Lower bounds from smaller clusters, for a trion on a neutral donor with hole mass 8 and electron mass 1 in a plane

Five point charges move in a continuous plane, with H = Σ pᵢ²/2mᵢ + Σᵢ<ⱼ qᵢqⱼ/rᵢⱼ and ħ = 1. Particles 1 to 5 have charges +1, +1, −1, −1, −1 and masses ∞, 8, 1, 1, 1. E is the bottom of the spectrum. No exclusion principle is imposed, as if identical particles were bosons or all had different internal states. Labels such as 13 name groups of particles. Bound E by splitting H.

Bounds are rounded outwards (lower ones down, upper ones up). Gaps, and percentages of them, come from the printed numbers.

If H is split into pieces, E is at least the sum of their ground energies. An attraction −g/r with kinetic energy νk²/2, where the momentum k is conjugate to the separation, has the ground energy −2g²/ν. An isolated pair has ν = 1/mᵢ + 1/mⱼ:
attracting pairs | g | ν | energy alone
13, 14, 15 | 1 | 1 | −2
23, 24, 25 | 1 | 1.125 | −16/9

Drop the repulsions (12, 34, 35, 45) and divide each particle's kinetic energy equally among its attractions. Rounded down, the pairs get ν₁₃ = ν₁₄ = ν₁₅ = 0.5; ν₂₃ = ν₂₄ = ν₂₅ = 13/24, so E ≥ −2[3 × 1/0.5 + 3 × 1/(13/24)] ≥ −23.077. Tuning the shares was found to gain under 1%.

Any combination Σcₙpₙ with cⱼ − cᵢ = 1 (and c₁ = 0) is conjugate to the separation of i and j. A semidefinite program picks
k₁₃ = 0.13p₂ + p₃ + 0.05p₄ + 0.05p₅, ν₁₃ = 0.6
k₁₄ = 0.13p₂ + 0.05p₃ + p₄ + 0.05p₅, ν₁₄ = 0.6
k₁₅ = 0.13p₂ + 0.05p₃ + 0.05p₄ + p₅, ν₁₅ = 0.6
k₂₃ = −0.22p₂ + 0.78p₃ − 0.07p₄ − 0.07p₅, ν₂₃ = 0.633
k₂₄ = −0.22p₂ − 0.07p₃ + 0.78p₄ − 0.07p₅, ν₂₄ = 0.633
k₂₅ = −0.22p₂ − 0.07p₃ − 0.07p₄ + 0.78p₅, ν₂₅ = 0.633
To three decimals, Σνk² is 0.122p₂² + 0.994p₃² + 0.994p₄² + 0.994p₅² − 0.007p₂·p₃ − 0.007p₂·p₄ − 0.007p₂·p₅ − 0.009p₃·p₄ − 0.009p₃·p₅ − 0.009p₄·p₅, and twice the kinetic energy is 0.125p₂² + p₃² + p₄² + p₅². Unrounded, the latter minus the former is positive semidefinite. So E ≥ −2[3 × 1/0.6 + 3 × 1/0.633] ≥ −19.479.

A triple can also keep part of a repulsion. Each takes a positive part of the kinetic form, which fixes its three ν (rounded here, with their shares of the isolated values; the rest of each is spent in triples that lack that pair). Its energy is at least inf (hφ)/φ for its Hamiltonian h and any φ > 0 (Barta). Here log φ is a polynomial of 255 terms in compactified distances, and Bernstein expansions verify the infimum. With optimized shares:
134 (and likewise 135, 145): potential −0.39/r₁₃ − 0.39/r₁₄ + 0.48/r₃₄, with ν₁₃ = 0.2609 (26%), ν₁₄ = 0.2609 (26%), ν₃₄ = 0.4554 (23%). Its pair 13 alone would have −1.166, and the triple is above −1.1822.
234 (and likewise 235, 245): potential −0.39/r₂₃ − 0.39/r₂₄ + 0.52/r₃₄, with ν₂₃ = 0.2672 (24%), ν₂₄ = 0.2672 (24%), ν₃₄ = 0.0715 (3.6%). Its pair 23 alone would have −1.138, and the triple is above −1.1526.
123 (and likewise 124, 125): potential −0.22/r₁₃ − 0.22/r₂₃ + (1/3)/r₁₂, with ν₁₃ = 0.2000 (20%), ν₂₃ = 0.2034 (18%), ν₁₂ < 0.0001. Its pair 13 alone would have −0.4840, and the triple is above −0.4919.
So E ≥ −3 × 1.1822 − 3 × 1.1526 − 3 × 0.4919 ≥ −8.481.

From above, 300 correlated Gaussians give E ≤ −5.041, in ball arithmetic. Relative to that energy:
pieces | E ≥ | gap | seconds
pairs, equal shares | −23.077 | 358% | –
pairs, mixed momenta | −19.479 | 286% | 0.02
triples | −8.481 | 68% | 67
Thus −8.481 ≤ E ≤ −5.041, from the row for triples. Triples close 76% of the gap that pairs leave.

The rest is uncertified. The triples' own trial energies add up to −8.364, so up to about 3.4% of their gap comes from bounding them, and the rest from the splitting. With the repulsions dropped, the best triples would give about −18.1. In the Gaussian state the repulsion is 2.12 (12) and 4.62 (34, 35, 45), or 47% of the pairs' gap of 14.438. Each triple's mean in that state exceeds its bound. The last column is the loss, relative to |E|, of the best splitting without that triple and its copies.
triple | mean | excess, over all copies | loss without it
134 (×3) | −0.7969 | 1.1559 | 46%
234 (×3) | −0.6621 | 1.4715 | 46%
123 (×3) | −0.2215 | 0.8112 | 43%

The relaxations' optimal ⟨1/r⟩, beside the Gaussian state's:
pairs | coupling | pairs' optimum | triples' optimum | Gaussians
12 | +1 | dropped | 1.1 | 2.12
13, 14, 15 | −1 | 6.67 | 3.1 | 2.90
23, 24, 25 | −1 | 6.32 | 3.0 | 2.70
34, 35, 45 | +1 | dropped | 0.11 | 1.54